Quantum Max Cut on a triangulated polyhedron with 12 vertices

On 12 qubits, hᵢⱼ = (1 − SWAPᵢⱼ)/2 projects on a singlet. Bound the top eigenvalue λ of Σ hᵢⱼ over the 30 edges 1–2, 1–3, 1–5, 1–6, 2–3, 2–4, 2–5, 3–4, 3–6, 3–12, 4–5, 4–7, 4–8, 4–12, 5–6, 5–7, 6–7, 6–11, 6–12, 7–8, 7–9, 7–11, 8–9, 8–10, 8–12, 9–10, 9–11, 10–11, 10–12, 11–12.

Bounds are rounded outwards (lower ones down, upper ones up). Percentages come from the printed bounds, and the share of λ that the matching achieves is rounded down.

Any state's score bounds λ from below. A maximum cut, {1,3,5,8,9,11,12} | {2,4,6,7,10}, misses 1–3, 1–5, 2–4, 3–12, 4–7, 6–7, 8–9, 8–12, 9–11, 11–12, and scores 20/2 as a product state. Singlets on the matching 1–5, 2–4, 3–12, 6–11, 7–9, 8–10 leave 1/4 on the other edges, and score 6 + 24/4 = 12.

From above, a star of d edges has Σh ≤ (d+1)/2, so the positive parts of 2⟨h⟩ − 1 form a fractional matching. Its dual, yᵢ + yⱼ ≥ 1 with y = 1/2 on every vertex, gives λ ≤ (30 + 6)/2 = 18.

Squares of Hermitian operators are nonnegative, and expand by h² = h and {hᵢⱼ, hᵢₖ} = (hᵢⱼ + hᵢₖ − hⱼₖ)/2. Images are under the 8 symmetries generated by (1 2)(4 6)(8 11), (3 5)(7 12)(9 10) and (1 10 2 9)(3 8 5 11)(4 7 6 12).
  (3 − 2(h₁,₂ + h₁,₃ + h₂,₃))² = 9 − 6(h₁,₂ + h₁,₃ + h₂,₃), weight 1, 4 images
  (3 − 2(h₁,₃ + h₁,₆ + h₃,₆))² = 9 − 6(h₁,₃ + h₁,₆ + h₃,₆), weight 1, 8 images
  (3 − 2(h₃,₄ + h₃,₁₂ + h₄,₁₂))² = 9 − 6(h₃,₄ + h₃,₁₂ + h₄,₁₂), weight 1, 8 images
The weighted sum is ≥ 0, with constant 4×9 + 8×9 + 8×9 = 180. Each coefficient of −h should reach 12:
  1–2, 9–10: 2×6 = 12
  8 edges like 1–3: 2×6 = 12
  1–6, 2–4, 7–9, 10–12: 2×6 = 12
  8 edges like 3–4: 2×6 = 12
  3–12, 4–8, 5–7, 6–11: 2×6 = 12
  4–7, 4–12, 6–7, 6–12: 2×6 = 12
So λ ≤ 180/12 = 15.

Diagonalization certifies 13.6156 ≤ λ ≤ 13.6157. Measured from the lower end, the stars are 32% off and these squares 10%. At level k of a hierarchy, a semidefinite program finds the best sum of squares of degree-k polynomials in Paulis or swaps:
  Pauli level 1 (15 moments): λ ≤ 17.5827, 29% off
  swap level 1 (243 moments): λ ≤ 13.9941, 2.8% off
  Pauli level 2 (243 moments, 0.2 s): λ ≤ 13.8468, 1.7% off

Uncertified ⟨h⟩ at swap level 1 (in brackets, the top eigenstate), for one edge of each symmetry class: 0.52 (0.79) on 1–2, 0.48 (0.35) on 1–3, 0.48 (0.46) on 1–6, 0.45 (0.59) on 3–4, 0.51 (0.46) on 3–12, 0.39 (0.21) on 4–7.

Total spin 6 scores 0. For each lower total spin S, the top eigenvalue, and its bound from swap level 1 with ⟨hS²⟩ = S(S+1)⟨h⟩ imposed:
  S = 5, irrep [11,1], dimension 12 − 1 = 11: x/2 ≈ 4.169, where x³ − 16x² + 73x − 76 = 0; bound 4.230
  S = 4, irrep [10,2], dimension 66 − 12 = 54: 7.416; bound 7.672
  S = 3, irrep [9,3], dimension 220 − 66 = 154: 9.940; bound 10.282
  S = 2, irrep [8,4], dimension 495 − 220 = 275: 12.003; bound 12.211
  S = 1, irrep [7,5], dimension 792 − 495 = 297: 13.062; bound 13.473
  S = 0, irrep [6,6], dimension 924 − 792 = 132: 13.616; bound 13.976
Only S = 0 has a bound reaching λ.

By the printed squares alone, the matching achieves 12/15 ≥ 80.0% of λ.